The saturation field of the Hubbard model on the honeycomb bilayer

Spin-½ electrons move on an infinite two-dimensional lattice with sites A, B, C and D in each cell. Each cell's bonds, with the far end's cell offset in brackets, are of two types:
  α: A–B, C–D, B–A(1,0), D–C(1,0), B–A(0,1), D–C(0,1), with t = 1
  β (between the layers): A–C, B–D, with t = 0.7
Each site has four bonds.

  H = −Σ_bonds t T_ij + Σ_sites (U/2) q_i²,

with T_ij = Σ_σ (c†_iσ c_jσ + h.c.) and q_i = n_i − 1. Here U = 16. There is n = 1 electron per site. A field adds −ω times the total Sᶻ. What is the least ω = ω_c at which the state with all spins up is a ground state?

Bounds are rounded outwards (lower ones down, upper ones up), and Lanczos's values of Δ up; a tiny safety margin can shift even round values. Percentages come from the printed bounds.

A lower bound on ω_c. The polarized state cannot hop, and is an eigenstate of H with energy 0 per site. If one flipped spin changes H by Δ, a dilute gas of them wins for ω < −Δ. Apply S⁻_A − S⁻_B − S⁻_C + S⁻_D, summed over the cells R with phase exp(ik·R) at k = (0, 0). Lanczos's recursion from this state has the diagonal elements 0, 16, 16, 16, 16 and squared couplings 13.96, 4752/349, ≈16.263, ≈14.171. Numbers marked ≈ are rounded from exact fractions, which the later steps use. Two vectors give Δ = 8 − √(64 + 13.96) ≤ −0.8294, and further ones −0.8691, −0.8716 and −0.8717.
A larger basis has every configuration, up to translation, that H reaches in a few steps from a flip within one site. With 116 of them, the lowest Δ is about −0.872 at k = (0, 0), −0.778 at (0, π/2), −0.625 at (0, π), −0.749 at (π/3, −π/3), −0.501 at (2π/3, −2π/3), −0.716 at (2π/3, 2π/3) and −0.625 at (π, π/2). At k = (0, 0) the proved bounds are:
steps | configurations | ω_c is at least
1 | 20 | 0.8294
2 | 56 | 0.8693
3 | 116 | 0.8716
4 | 200 | 0.8717
Going on to 776 configurations adds nothing at this precision.
The flip can also fall apart. A hole at k = (0, 0) changes H by at most 4.3000, and a distant down electron at k = (0, 0) by at most 4.3000, which together prove nothing.

An upper bound. Spread the terms of one cell of H − ωSᶻ over equivalent places in a cluster operator h, or in several (I, II, …). The whole is then a positive sum of symmetric copies of these, so if all spins up is lowest in each, it is an exact ground state. The table has the least ω for which this was proved, with each type of term's total shared equally and with the shares optimized. In equal sharing, each of several clusters counts once for every symmetric copy that it has per cell. All sites are equivalent. Sites are named by position, so B10 is site B of cell (1,0).
row | sites | bonds | equal weights | optimized | excess over 0.8717 | seconds
(a) | A00 B00; A00 C00 | 1α; 1β | 3.314 | 2.898 | 232% | <0.1
(b) | A00 B00 C00 | 1α 1β | 4.112 | 2.201 | 152% | 0.1
(c) | A00 B00 C00 D00 | 2α 2β | 2.146 | 2.146 | 146% | <0.1
(d) | A00 B00 D00 A01 | 2α 1β | 3.164 | 1.508 | 73% | 0.1
(e) | A00 B00 C00 D00 A01 | 3α 2β | 2.251 | 1.473 | 69% | 0.3
(f) | A00 B00 D00 A01 A10 | 3α 1β | 3.162 | 1.188 | 36% | 0.2
(g) | A00 B00 C00 D00 A01 C01 | 4α 3β | 1.912 | 1.406 | 61% | 0.6
(h) | A00 B00 C00 D00 A01 A10 | 4α 2β | 2.487 | 1.153 | 32% | 0.8
(i) | A00 B00 C00 D00 A01 C01 A10 | 5α 3β | 2.170 | 1.124 | 29% | 3

Row (a), with sites numbered from 1 as listed, has bonds α 12 in I and β 12 in II. At ω = 2.9, take
  h on I = −6 T_12 + 25.946(q_1² + q_2²)/2 − 9.405(Sᶻ_1 + Sᶻ_2)/2.
  h on II = −1.4 T_12 + 6.054(q_1² + q_2²)/2 − 2.195(Sᶻ_1 + Sᶻ_2)/2.
All spins up has −4.7025 and −1.0975. With Sᶻ lower by ½, 1, 3/2, … the lowest levels exceed that by about 9.32, 0.004, 14.03, 9.41 on I; 2.18, 0.001, 3.27, 2.20 on II. So ω_c ≤ 2.9. The table's 2.898 has a separate certificate, not shown, with less rounded coefficients.

Row (b) has bonds α 12, β 13. At ω = 2.21, take
  h = −6 T_12 − 1.4 T_13 + 24.73 q_1² + 7.372 q_2² − 0.102 q_3² − 4.414 Sᶻ_1 − 4.04 Sᶻ_2 − 0.386 Sᶻ_3.
All spins up has −4.42. The levels exceed that by about 0.006, 0.01, 0.21, 0.51, 8.43, 8.84. So ω_c ≤ 2.21. The table's 2.201 has a separate certificate.

Row (f) has bonds α 12 24 25, β 23. At ω = 1.19, take
  h = −6(T_12 + T_24 + T_25)/3 − 1.4 T_23 + 5.56(q_1² + q_4² + q_5²)/3 + 25.773 q_2² + 0.667 q_3² − 1.999(Sᶻ_1 + Sᶻ_4 + Sᶻ_5)/3 − 2.377 Sᶻ_2 − 0.384 Sᶻ_3.
All spins up has −2.38. The levels exceed that by about 0.75, 0.002, 0.82, 0.31, 1.24, 0.73, 1.72, 1.20, 5.10, 4.76. So ω_c ≤ 1.19. The table's 1.188 has a separate certificate.

Row (h) has bonds α 12 25 26 34, β 13 24. At ω = 1.16, take
  h = −2.102 T_12 − 3.8(T_25 + T_26)/2 − 0.098 T_34 − 0.164 T_13 − 1.236 T_24 + 2.66 q_1² + 25.154 q_2² − 0.021 q_3² + 1.199 q_4² + 3.008(q_5² + q_6²)/2 − 0.747 Sᶻ_1 − 2.232 Sᶻ_2 − 0.083 Sᶻ_3 − 0.328 Sᶻ_4 − 1.25(Sᶻ_5 + Sᶻ_6)/2.
All spins up has −2.32. The levels exceed that by about 0.002, 0.005, 0.03, 0.08, 0.30, 0.36, 0.71, 0.78, 1.19, 1.27, 4.55, 4.64. So ω_c ≤ 1.16. The table's 1.153 has a separate certificate.

Row (i) is best, and equal weights reach only 1.912. Result: 0.8717 ≤ ω_c ≤ 1.124. So no larger complex can lie more than 0.2523 per flip below the best of the trial states. The upper bound comes from row (i), by a separate certificate that is not shown.